The saturation field of the Hubbard model with correlated hopping on a chain with hexagons and four sites per cell

Spin-½ electrons move on an infinite one-dimensional lattice with sites A, B, C and D in each cell. Each cell's bonds, with the far end's cell offset in brackets, are of three types:
  α: A–D, B–C
  β: C–D, A–B(1)
  γ: B–C(1), D–A(1)
Each site has three bonds.

  H = Σ_bonds [−t T_ij + κ(X_ij + X_ji)] + Σ_sites U d_i,

with T_ij = Σ_σ (c†_iσ c_jσ + h.c.), n_i = n_i↑ + n_i↓, d_i = n_i↑ n_i↓ and X_ij = Σ_σ (c†_iσ c_jσ + h.c.) n_i,−σ. Here t = 1, κ = 0.2 and U = 6. There is n = 1 electron per site. A field adds −ω times the total Sᶻ. What is the least ω = ω_c at which the state with all spins up is a ground state?

Bounds are rounded outwards (lower ones down, upper ones up), and Lanczos's values of Δ up. Percentages come from the printed bounds.

A lower bound on ω_c. The polarized state cannot hop, and is an eigenstate of H with energy 0 per site. If one flipped spin changes H by Δ, a dilute gas of them wins for ω < −Δ. Apply S⁻_A − S⁻_B + S⁻_C − S⁻_D, summed over the cells R with phase exp(ikR) at k = 0. Lanczos's recursion from this state has the diagonal elements 0, 6, 6, 6, 6 and squared couplings 7.68, 5.12, 10.24, 256/75. Two vectors give Δ = 3 − √(9 + 7.68) ≤ −1.0841, and further ones −1.1863, −1.2133 and −1.2157.
A larger basis has every configuration, up to translation, that H reaches in a few steps from a flip within one site. With 140 of them, the lowest Δ is about −1.216 at k = 0, −1.186 at π/6, −1.100 at π/3, −0.972 at π/2, −0.964 at 2π/3, −0.914 at 5π/6 and −0.824 at π. At k = 0 the proved bounds are:
steps | configurations | ω_c is at least
1 | 16 | 1.0841
2 | 40 | 1.1863
3 | 68 | 1.2136
4 | 92 | 1.2158
6 | 140 | 1.2161
9 | 212 | 1.2162
Going on to 284 configurations adds nothing at this precision.
The flip can also fall apart. A hole at k = 0 changes H by at most −3.0000, and a distant down electron at k = 0 by at most 4.2000, which together prove nothing.

An upper bound. Spread the terms of one cell of H − ωSᶻ − μ Σ n_i over equivalent places in a cluster operator h, or in several (I, II, …). The whole is then a positive sum of symmetric copies of these, so if all spins up is lowest in each, it is an exact ground state. The table has the least ω for which this was proved, with each type of term's total shared equally and with the shares optimized. In equal sharing, each of several clusters counts once for every symmetric copy that it has per cell. All sites are equivalent. Sites are named by position, so B1 is site B of cell 1.
row | sites | bonds | equal weights | optimized | excess over 1.2162 | seconds
(a) | A0 D0; A0 B1; B0 C1 | 1α; 1β; 1γ | 2.661 | 2.661 | 119% | 0.1
(b) | A0 C0 D0; A0 D0 A1 | 1α 1β; 1α 1γ | 2.914 | 2.049 | 68% | 0.3
(c) | A0 B0 B1 C1 | 1α 1β 1γ | 2.364 | 1.891 | 55% | 0.2
(d) | A0 C0 D0 A1 | 1α 1β 1γ | 2.719 | 1.705 | 40% | 0.1
(e) | A0 B0 C0 D0 C1 | 2α 1β 1γ | 2.434 | 1.837 | 51% | 0.5
(f) | A0 B0 C0 D0 A1 | 2α 1β 1γ | 3.235 | 1.600 | 32% | 0.5
(g) | A0 B0 C0 D0 B1 C1 | 3α 2β 1γ | 2.875 | 1.799 | 48% | 0.7
(h) | A0 B0 B1 C1 D1 C2 | 1α 2β 2γ | 3.560 | 1.486 | 22% | 0.8
(i) | A0 B0 C0 D0 A1 B1 C1 | 3α 2β 2γ | 1.966 | 1.544 | 27% | 5
(j) | A0 B0 D0 B1 C1 D1 C2 | 2α 2β 2γ | 2.549 | 1.451 | 19% | 5

Row (a), with sites numbered from 1 as listed, has bonds α 12 in I, β 12 in II and γ 12 in III. At ω = 2.67 and μ = 1.671, take
  h on I = −2 T_12 + 0.8(X_12 + X_21)/2 + 8(d_1 + d_2)/2 − 2.228(n_1 + n_2)/2 − 3.56(Sᶻ_1 + Sᶻ_2)/2.
  h on II = −2 T_12 + 0.8(X_12 + X_21)/2 + 8(d_1 + d_2)/2 − 2.228(n_1 + n_2)/2 − 3.56(Sᶻ_1 + Sᶻ_2)/2.
  h on III = −2 T_12 + 0.8(X_12 + X_21)/2 + 8(d_1 + d_2)/2 − 2.228(n_1 + n_2)/2 − 3.56(Sᶻ_1 + Sᶻ_2)/2.
All spins up has −4.008, −4.008 and −4.008. With Sᶻ lower by ½, 1, 3/2, … the lowest levels exceed that by about 0.004, 0.006, 1.78, 3.56 on I; 0.004, 0.006, 1.78, 3.56 on II; 0.004, 0.006, 1.78, 3.56 on III. So ω_c ≤ 2.67. The table's 2.661 has a separate certificate, not shown, with less rounded coefficients.

Row (c) has bonds α 34, β 13, γ 24. At ω = 1.9 and μ = 3.243, take
  h = −2 T_34 − 2 T_13 − 2 T_24 + 0.4 X_34 + 0.4 X_43 + 0.248 X_13 + 0.552 X_31 + 0.248 X_24 + 0.552 X_42 + 0.878 d_1 + 0.879 d_2 + 11.122 d_3 + 11.121 d_4 − 0.25 n_1 − 0.25 n_2 − 6.237 n_3 − 6.235 n_4 − 1.441 Sᶻ_1 − 1.441 Sᶻ_2 − 2.359 Sᶻ_3 − 2.359 Sᶻ_4.
All spins up has −16.772. The levels exceed that by about 0.20, 0.009, 0.28, 0.48, 2.18, 3.44, 6.23, 7.60. So ω_c ≤ 1.9. The table's 1.891 has a separate certificate.

Row (d) has bonds α 13, β 23, γ 34. At ω = 1.71 and μ = 2.452, take
  h = −2 T_13 − 2 T_23 − 2 T_34 + 1.738 X_13 − 0.938 X_31 + 1.738 X_23 − 0.938 X_32 − 0.938 X_34 + 1.738 X_43 + 2.063 d_1 + 2.064 d_2 + 17.81 d_3 + 2.063 d_4 − 2.167 n_1 − 2.167 n_2 − 3.307 n_3 − 2.167 n_4 − 1.142 Sᶻ_1 − 1.141 Sᶻ_2 − 3.415 Sᶻ_3 − 1.142 Sᶻ_4.
All spins up has −13.228. The levels exceed that by about 0.20, 0.005, 0.62, 0.86, 1.48, 1.76, 4.97, 6.84. So ω_c ≤ 1.71. The table's 1.705 has a separate certificate.

Row (h) has bonds α 34, β 13 45, γ 24 36. At ω = 1.49 and μ = 3.544, take
  h = −2 T_34 − 2(T_13 + T_45)/2 − 2(T_24 + T_36)/2 + 0.8(X_34 + X_43)/2 + 0.248(X_13 + X_54)/2 + 0.552(X_31 + X_45)/2 + 0.248(X_24 + X_63)/2 + 0.552(X_36 + X_42)/2 + 1.643(d_1 + d_5)/2 + 1.644(d_2 + d_6)/2 + 20.713(d_3 + d_4)/2 − 0.935(n_1 + n_5)/2 − 0.935(n_2 + n_6)/2 − 12.306(n_3 + n_4)/2 − 1.013(Sᶻ_1 + Sᶻ_5)/2 − 1.013(Sᶻ_2 + Sᶻ_6)/2 − 3.934(Sᶻ_3 + Sᶻ_4)/2.
All spins up has −17.156. The levels exceed that by about 0.31, 0.003, 0.36, 0.20, 0.69, 0.58, 1.07, 0.98, 2.43, 2.64, 5.61, 5.96. So ω_c ≤ 1.49. The table's 1.486 has a separate certificate.

Row (j) is best, and equal weights reach only 1.966. Result: 1.2162 ≤ ω_c ≤ 1.451. So no larger complex can lie more than 0.2348 per flip below the best of the trial states. The upper bound comes from row (j), by a separate certificate that is not shown.